Exactly solvable pieces for the spin-1/2 Heisenberg model on a five-coordinated trigonal net, J = (3/4, 1, 1/4)

Spins 1/2 sit on an infinite five-coordinated trigonal net. Its 3D cell has six sites (A1 to A6), and A4(1,0,0) is A4 shifted by (1,0,0) cells. Each cell's 15 bonds form three symmetry classes:
class 1, J₁ = 3/4: A1–A4, A1–A6, A2–A3, A2–A5, A3–A5, A4–A6 (making triangles)
class 2, J₂ = 1: A1–A4(1,0,0), A1–A6(0,0,1), A2–A3(−1,0,0), A2–A5(0,0,−1), A3–A5(0,−1,0), A4–A6(0,1,0) (making chains)
class 3, J₃ = 1/4: A1–A2, A3–A4(1,0,1), A5–A6(0,1,1) (making dimers)
H = Σ J Sᵢ·Sⱼ counts each bond once, with ħ = 1. Bound the ground-state energy per site, e.

Decimal bounds are rounded outwards (lower ones down, upper ones up). Gaps and percentages come from the printed numbers.

Let cₖ be the mean of ⟨S·S⟩ over class k. The classes have 1, 1 and 1/2 bonds per site, so e = (3/4)c₁ + c₂ + (1/8)c₃. An operator inequality on a small piece, averaged over its symmetry copies, constrains c₁, c₂ and c₃ in any state. Minimizing e under such constraints gives a lower bound. A piece's sites are numbered as listed, and a sum of spins shares its letter with its quantum number.

Single bonds allow −3/4 ≤ c₁, c₂, c₃ ≤ 1/4, so e ≥ −45/32, with the optimum c = (−3/4, −3/4, −3/4).

Stars.
(a) On the three-arm star {A1, A2, A4(1,0,0), A6(0,0,1)}, K = S₂+S₃+S₄ and T = S₁+K give S₁·K = (1/2)T(T+1) − (1/2)K(K+1) − 3/8, with minimum −5/4 at (K, T) = (3/2, 1) (next −3/4 at (1/2, 0), then 1/4 at (1/2, 1)). Its bonds 1–3, 1–4 (class 2) and 1–2 (class 3) give 2c₂ + c₃ ≥ −5/4, which the last optimum's −9/4 violates.
(b) On the four-arm star {A1, A4, A6, A4(1,0,0), A6(0,0,1)}, K = S₂+S₃+S₄+S₅ and T = S₁+K give S₁·K = (1/2)T(T+1) − (1/2)K(K+1) − 3/8, with minimum −3/2 at (K, T) = (2, 3/2) (next −1 at (1, 1/2), then 0 at (0, 1/2)). Its bonds 1–2, 1–3 (class 1) and 1–4, 1–5 (class 2) give 2c₁ + 2c₂ ≥ −3/2, which the last optimum's −3 violates.
By (a) and (b), e = (1/8)(2c₂ + c₃) + (3/8)(2c₁ + 2c₂) ≥ −5/32 − 9/16 = −23/32, now at c = (−1/4, −1/2, −1/4).

Simplices.
(c) On the triangle {A1, A4, A6}, T = S₁+S₂+S₃ gives S₁·S₂ + S₁·S₃ + S₂·S₃ = (1/2)T(T+1) − 9/8, with minimum −3/4 at T = 1/2 (next 3/4 at 3/2). Its three bonds of class 1 give 3c₁ ≥ −3/4, which the last optimum's −3/4 just meets.
They gain nothing, as c = (−1/4, −1/2, −1/4) still satisfies the one inequality kept for these pieces.

Pieces with weighted inner bonds.
(d) On the 5-site piece {A1, A4(1,0,0), A6(0,0,1), A4, A6}, K = S₄+S₅, L = S₂+S₃+K and T = S₁+L give 2S₁·L + S₄·S₅ = T(T+1) − L(L+1) + (1/2)K(K+1) − 3/2, with minimum −11/4 at (K, L, T) = (0, 1, 1/2) and (1, 2, 3/2) (next −7/4 at (1, 1, 1/2)). Its bonds 1–4, 1–5, 4–5 (class 1) and 1–2, 1–3 (class 2), counted with their weights, give 5c₁ + 4c₂ ≥ −11/4, which the last optimum's −13/4 violates.
The new optimum also rests on a piece of an earlier kind.
(e) On the two-arm star {A1, A4(1,0,0), A6(0,0,1)}, K = S₂+S₃ and T = S₁+K give S₁·K = (1/2)T(T+1) − (1/2)K(K+1) − 3/8, with minimum −1 at (K, T) = (1, 1/2) (next 0 at (0, 1/2), then 1/2 at (1, 3/2)). Its two bonds of class 2 give 2c₂ ≥ −1, which the last optimum's −1 just meets.
By (e), (a) and (d), e = (3/40)(2c₂) + (1/8)(2c₂ + c₃) + (3/20)(5c₁ + 4c₂) ≥ −3/40 − 5/32 − 33/80 = −103/160, now at c = (−3/20, −1/2, −1/4).

Trial states give upper bounds.
Point the spins in a plane, with A1 at 0°, A2 at 75°, A3 at 305°, A4 at 130°, A5 at 190°, A6 at 245°, and turn them by 50°, 70° and 300° per cell along the three axes. Then c₁ = (1/6)cos 115° + (1/12)cos 130°, c₂ = (1/6)cos 175° + (1/12)cos 180° and c₃ = (1/12)cos 65° + (1/12)cos 75° + (1/12)cos 175°, so e ≤ −0.3456.
Put A3 and A4 down and A1, A2, A5 and A6 up, reversing with each step along the third axis. Then 4 of 6, 6 of 6 and 2 of 3 bonds are antiparallel, so c = (−1/12, −1/4, −1/12) and e ≤ −31/96 < −0.3229.
On each antiparallel bond of class 1 or 2, with i up and j down, now apply exp(−2iθ SˣᵢSʸⱼ), and write s = sin θ, u = cos θ. These gates commute, and a partner of spin S shortens a site's mean spin by u^(2S). Summing 2S over a site's partners gives m = 3 (A1, A2, A5, A6) and 4 (A3, A4). With g = uᵐ⁻¹, a gated bond's ⟨S·S⟩ is multiplied by gᵢgⱼ + s(gᵢ + gⱼ), and any other's by u^(2S) for each partner that its ends don't share:
  c₁ = (1/12)u⁴ − (1/6)u⁵ − (1/6)su² − (1/6)su³
  c₂ = −(1/12)u⁴ − (1/6)u⁵ − (1/3)su² − (1/6)su³
  c₃ = −(1/12)u⁸
At s = 0.34, c ≈ (−0.1547, −0.3351, −0.0510) and e ≤ −0.4575.
Or isolate the two-arm stars {A1, A4(1,0,0), A6(0,0,1)} and {A2, A3(−1,0,0), A5(0,0,−1)}, repeated in every cell. Rotation-averaged ground states make all other bonds vanish. On {A1, A4(1,0,0), A6(0,0,1)}, the levels are those of (e). So e ≤ (−2 × 1)/6 = −1/3 < −0.3333.

Each row keeps the pieces above it, except in the last column. Gaps run from the exact fractions above to the −0.4575 of the gated state, relative to its magnitude.
pieces added | inequalities kept for these pieces (the strongest for each left side) | e ≥ | gap | e ≥ from these and single bonds
single bonds | 6 | −1.4063 | 207% | −1.4063
stars | 13 | −0.7188 | 57% | −0.7188
simplices | 1 | −0.7188 | 57% | −1.0313
pieces with weighted inner bonds | 11 | −0.6438 | 41% | −0.7438
The last column also rests on:
  5c₁ + 4c₂ + 2c₃ ≥ −13/4, from weights 2 (1–2, 1–3, 1–4, 1–5, 1–6) and 1 (5–6) on the 6-site piece {A1, A2, A4(1,0,0), A6(0,0,1), A4, A6}
  for simplices, e = c₂ + (1/8)c₃ + (1/4)(3c₁) ≥ −3/4 − 3/32 − 3/16 = −33/32
  for pieces with weighted inner bonds, e = (2/5)c₂ + (7/80)(5c₁ + 4c₂) + (1/16)(5c₁ + 4c₂ + 2c₃) ≥ −3/10 − 77/320 − 13/64 = −119/160
Of the inequalities kept in all rows together, 19 aren't printed above, as no bound in the table needs them.

So −0.6438 ≤ e ≤ −0.4575. The gated state leaves slack 0.3298 in (e), 0.5288 in (a) and 0.6361 in (d). Multiplied by 3/40, 1/8 and 3/20, that is 13.3%, 35.5% and 51.2% of the gap of 0.1863. With e ≤ −0.4575, single bonds and the lettered inequalities force −0.250 ≤ c₁ ≤ 0.099; −0.500 ≤ c₂ ≤ −0.176.

Varying J₃ alone also uses:
  5c₁ + 4c₂ + 2c₃ ≥ −13/4, as above
The bound is then a broken line:
J₃ | optimal c | e ≥
0 to 1 | (−3/20, −1/2, −1/4) | −49/80 − (1/8)J₃
1 to 2 | (−3/20, −1/4, −3/4) | −29/80 − (3/8)J₃